Partition function of an Ising spin glass on a wheel of 6 spokes

Spins σ = ±1 on sites a to g have H = −ΣJσσ′ over 12 bonds.
J = 1: ac, bg, cd, ef
J = −1: ab, ad, ae, af, ag, bc, de, fg
Bound ln Z at kT = 1.

Bounds are rounded outwards (lower ones down, upper ones up), and the gaps between them come from the printed numbers.

As a trial state, keep only the tree ab, ae, bc, bg, cd, ef. Correlations multiply along it, with t = tanh(1) = 0.7616, so the other bonds' J⟨σσ⟩ are: ac via b, t²; ad via bc, −t³; af via e, t²; ag via b, t²; de via cba, t⁴; fg via eab, −t⁴. Gibbs–Bogoliubov adds (3t² − t³)/T to 7 ln 2 + 6 ln cosh(1), so ln Z ≥ 8.753. Retuning the tree's correlations gives 9.089, with ab moving most, to −0.97.

If a random tree contains each bond with probability ρ, then H is the mean of tree models with couplings J/ρ, and convexity bounds ln Z from above. With the two trees
ab, af, bg, cd, de, ef
ac, ad, ae, ag, bc, fg
equally likely, ln Z ≤ 7 ln 2 + 6 ln cosh(2) ≤ 12.803. Over all 320 spanning trees, ρ is the effective resistance: 9/20 on ab, ac, ad, ae, af, ag; 11/20 on bc, bg, cd, de, ef, fg. That gives 12.811.

Any n sites can hold Σρ ≤ n − 1, and within that limit the best ρ evens out |J|/ρ. The densest part is the whole graph, with Σ|J| = 12 for six tree bonds. So ln Z ≤ 7 ln 2 + 6 ln cosh(2) ≤ 12.803, whatever the signs.

Splitting Z by the relative signs of some spins merges them into one, which feels the sum of their fields. Each line bounds one branch's ln Z with its own best ρ, after any constant ΣJσσ′/T among the merged spins.
a = d: field −b + 2c − 2e − f − g; −1 + 6 ln 2 + 5 ln cosh(11/5) ≤ 10.7542
a = −d: field −b − f − g; 1 + 6 ln 2 + 3 ln cosh(5/3) + 2 ln cosh(1) ≤ 9.0522
a = d = g: field 2c − 2e − 2f; −2 + 5 ln 2 + 2 ln cosh(5/2) + ln cosh(2) + ln cosh(1) ≤ 6.852
a = d = −g: field −2b + 2c − 2e; 5 ln 2 + 2 ln cosh(5/2) + ln cosh(2) + ln cosh(1) ≤ 8.852
a = −d = g: field −2f; 5 ln 2 + ln cosh(2) + 2 ln cosh(1) ≤ 5.659
a = −d = −g: field −2b; 2 + 5 ln 2 + ln cosh(2) + 2 ln cosh(1) ≤ 7.659
a = d = g = b: field c − 2e − 2f; −2 + 4 ln 2 + 2 ln cosh(5/2) + ln cosh(1) ≤ 4.8336
a = d = g = −b: field 3c − 2e − 2f; −2 + 4 ln 2 + ln cosh(3) + 2 ln cosh(5/2) ≤ 6.7091
a = d = −g = b: field c − 2e; −2 + 4 ln 2 + ln cosh(2) + 2 ln cosh(1) ≤ 2.9652
a = d = −g = −b: field 3c − 2e; 2 + 4 ln 2 + ln cosh(3) + ln cosh(2) + ln cosh(1) ≤ 8.8408
a = −d = g = b: field −c − 2f; 4 ln 2 + ln cosh(2) + 2 ln cosh(1) ≤ 4.9652
a = −d = g = −b: field c − 2f; 4 ln 2 + ln cosh(2) + 2 ln cosh(1) ≤ 4.9652
a = −d = −g = b: field −c; 4 ln 2 + 2 ln cosh(1) ≤ 3.6402
a = −d = −g = −b: field c; 4 + 4 ln 2 + 2 ln cosh(1) ≤ 7.6402
The table sums Z over the branches, giving each its own retuned tree for the lower bound. The spins are picked greedily for the upper bound, in an untimed search. Gaps are relative to ln Z − 7 ln 2, which by enumeration is 4.385.
spins merged | ln Z ≥ | ln Z ≤ | gap | time
ad | 9.186 | 10.922 | 40% | 0.05 s
adg | 9.236 | 9.244 | 0.18% | 0.04 s
adgb | 9.237 | 9.238 | 0.023% | 0.04 s

Of six rings of 3 bonds, acd, ade and afg are frustrated; of six rings of 4 bonds, abcd, abgf, adef and aefg are frustrated. Enumeration gives the levels −8 (×2), −6 (×8), −4 (×16), −2 (×24), … and ln Z = 9.237. Bethe's choice ρ = 1 gives 10.057, which the bounds already show to be too high. At other temperatures, without branching, ln Z is bounded as follows.
T | tree ≥ | exact | reweighted ≤
4 | 5.09 | 5.22 | 5.58
2 | 5.99 | 6.20 | 7.46
1/2 | 16.76 | 16.77 | 24.70
1/4 | 32.69 | 32.69 | 48.70